Spin conditions in density-matrix bounds: the 2-methylallyl radical (C₄H₇), (5e, 5o)

The model geometry is Cs, with these bond lengths in Å: C1–C2, C2–C4 1.38; C2–C3 1.51; C1–H1, C4–H6 1.08; C1–H2, C4–H7 1.07; C3–H3, C3–H4 1.09; C3–H5 1.09. Angles: C1–C2–C3 119°, H5–C3–C2 110°, H3–C3–C2 111°, H1–C1–C2 121°, H2–C1–C2 122°. Dihedrals: C1–C2–C3–H5 90°, H3–C3–C2–C1 −151°, H1–C1–C2–C3 −179°, H2–C1–C2–C3 1°, H4–C3–C2–C1 −29°. H is the Coulomb Hamiltonian of 5 electrons in the 5 natural orbitals of a ²A″ CASSCF/cc-pVDZ solution, with 13 inner orbitals (8 a′, 5 a″) kept full. This finite model is defined by its integrals in double precision, and its lower bounds say nothing about the continuum.

Orbitals (Cs labels; main atomic weights):
1 (a′): σ(C3–H5); C3 2p 46%, H5 1s 43%
2 (a′): π(C1–C2, C2–C4); C1/C4 2p 52%, C2 2p 46%
3 (a″): nonbonding; C1/C4 2p 98%
4 (a′): π*(C1–C2, C2–C4); C2 2p 50%, C1/C4 2p 48%
5 (a′): σ*(C3–H5); H5 1s 52%, C3 2p 31%

The determinant Φ with occupations |22100⟩ and unpaired spins up lies at −155.4917 hartree. E is H's lowest doublet eigenvalue, in millihartree (mEh) from there, and −E will be called the correlation energy. How much does each way of imposing the spin tighten the lower bound, and can the bounds order the doublet and the quartet of this H?

Energy bounds are rounded outwards (lower ones down, upper ones up). The gaps and percentages that follow come from the printed numbers, and are rounded up where marked ≤.

⟨H⟩ is linear in the one- and two-electron density matrices (the moments), so its minimum under conditions that every state obeys is a lower bound, here certified in interval arithmetic. The minimizing moments are called the optimum. With annihilators a, occupations n = a†a and their total N, ⟨B†B⟩ ≥ 0 for any linear combination B of monomials aa (D), a†a† (Q) or a†a (G). For aaa (T1) or a†aa (T2), the three-electron terms cancel in ⟨B†B + BB†⟩ ≥ 0. T2′ is ⟨B†B + CC†⟩ ≥ 0, where C is of type a†aa and B adds single annihilators to it.

Full CI (35 ²A″ functions) gives a state Ψ with the leading weights |22100⟩ 0.918, |21110⟩ 0.054, |20120⟩ 0.019, |02102⟩ 0.0075, |01112⟩ 0.00045, |11102⟩ 0.00036 and occupations 1.983, 1.907, 1.000, 0.093, 0.017. Ψ proves E ≤ −55.961 and is numerically exact, so a lower bound's gap to that is its own slack. The lowest quartet (⁴A″, led by |21110⟩ 0.991, |01112⟩ 0.0081) is at most 176.243 and the lowest sextet (⁶A″, led by |11111⟩ 1.00) is at most 889.9.

With only ⟨X(N − 5)⟩ = 0, for X = 1 or a†a, every spin is admitted. ⟨X(S_z − 1/2)⟩ = 0 admits every S ≥ 1/2. ⟨S²⟩ = 3/4 can also be put on spin-averaged moments. One can also fix ⟨S²⟩ together with any S_z of the doublet. In the top component, S_z = 1/2, which is Ψ's and has 3 ↑ and 2 ↓ electrons, ⟨S₋S₊⟩ = 3/4 − 1/2×3/2 = 0, so ⟨XS₊⟩ = 0 as well.

Lower bounds on E, with gaps over the correlation energy:
imposed | moments | DQG | DQG+T1 | DQG+T1+T2′ | seconds | ⟨S²⟩ at DQG
no spin | 118 | −61.03 (9.1%) | −56.016 (0.098%) | −55.965 (0.0071%) | 0.05/0.1/0.3 | 0.58
S², averaged | 118 | −58.61 (4.7%) | −56.013 (0.093%) | −55.965 (0.0071%) | 0.04/0.06/0.2 | 0.75
S_z = 1/2 alone | 273 | −56.194 (0.42%) | −55.969 (0.014%) | −55.962 (≤ 0.0018%) | 0.1/0.2/0.9 | 0.75
S², S_z = 1/2, S₊ | 273 | −56.186 (0.40%) | −55.969 (0.014%) | −55.962 (≤ 0.0018%) | 0.1/0.2/0.8 | 0.75

The top component closes 92% of the averaged DQG gap.

Even in the top component, the DQG optimum violates T1, for example on orbitals 1 [σ(C3–H5)], 2 [π(C1–C2, C2–C4)] and 5 [σ*(C3–H5)]. For B = a₅↑a₂↓a₁↓ (braces are anticommutators), {B†, B} = n₁↓n₂↓n₅↑ + (1−n₁↓)(1−n₂↓)(1−n₅↑) = 1 − n₁↓ − n₂↓ − n₅↑ + n₁↓n₂↓ + n₁↓n₅↑ + n₂↓n₅↑ has the mean 0.0001 in Ψ, but −0.0006 in that optimum. Alone, this inequality gains next to nothing.

There too, the DQG optimum violates T2, for example on orbitals 3 [nonbonding] and 5 [σ*(C3–H5)]. For B = a†₅↑a₅↓a₃↓, {B†, B} = n₃↓(1−n₅↑)n₅↓ + (1−n₃↓)n₅↑(1−n₅↓) = n₅↑ − n₃↓n₅↑ + n₃↓n₅↓ − n₅↑n₅↓ has the mean 0.0002 in Ψ, but −0.0006 in that optimum. Alone, this inequality gains next to nothing.

With averaged moments, the DQG optimum violates T1, for example on orbitals 2 [π(C1–C2, C2–C4)], 3 [nonbonding] and 4 [π*(C1–C2, C2–C4)]. For B = a₄↑a₃↑a₂↑, {B†, B} = n₂↑n₃↑n₄↑ + (1−n₂↑)(1−n₃↑)(1−n₄↑) = 1 − n₂↑ − n₃↑ − n₄↑ + n₂↑n₃↑ + n₂↑n₄↑ + n₃↑n₄↑ has the rounded mean 0.000 in the averaged Ψ, but −0.003 in that optimum.

The quartet is bounded with averaged moments and ⟨S²⟩ = 15/4. With the top component's bounds and the two trial energies, that encloses its height above the doublet.
conditions | quartet ≥ | at least | at most
DQG | 171.03 | 171.03 − (−55.961) = 226.991 | 176.243 − (−56.186) = 232.429
DQG+T1 | 176.198 | 176.198 − (−55.961) = 232.159 | 176.243 − (−55.969) = 232.212
DQG+T1+T2′ | 176.239 | 176.239 − (−55.961) = 232.200 | 176.243 − (−55.962) = 232.205
DQG proves that the doublet is the lower of the two in these orbitals, and the last rung pins the splitting to a width of 0.005, or 0.0022% of the trial energies' difference.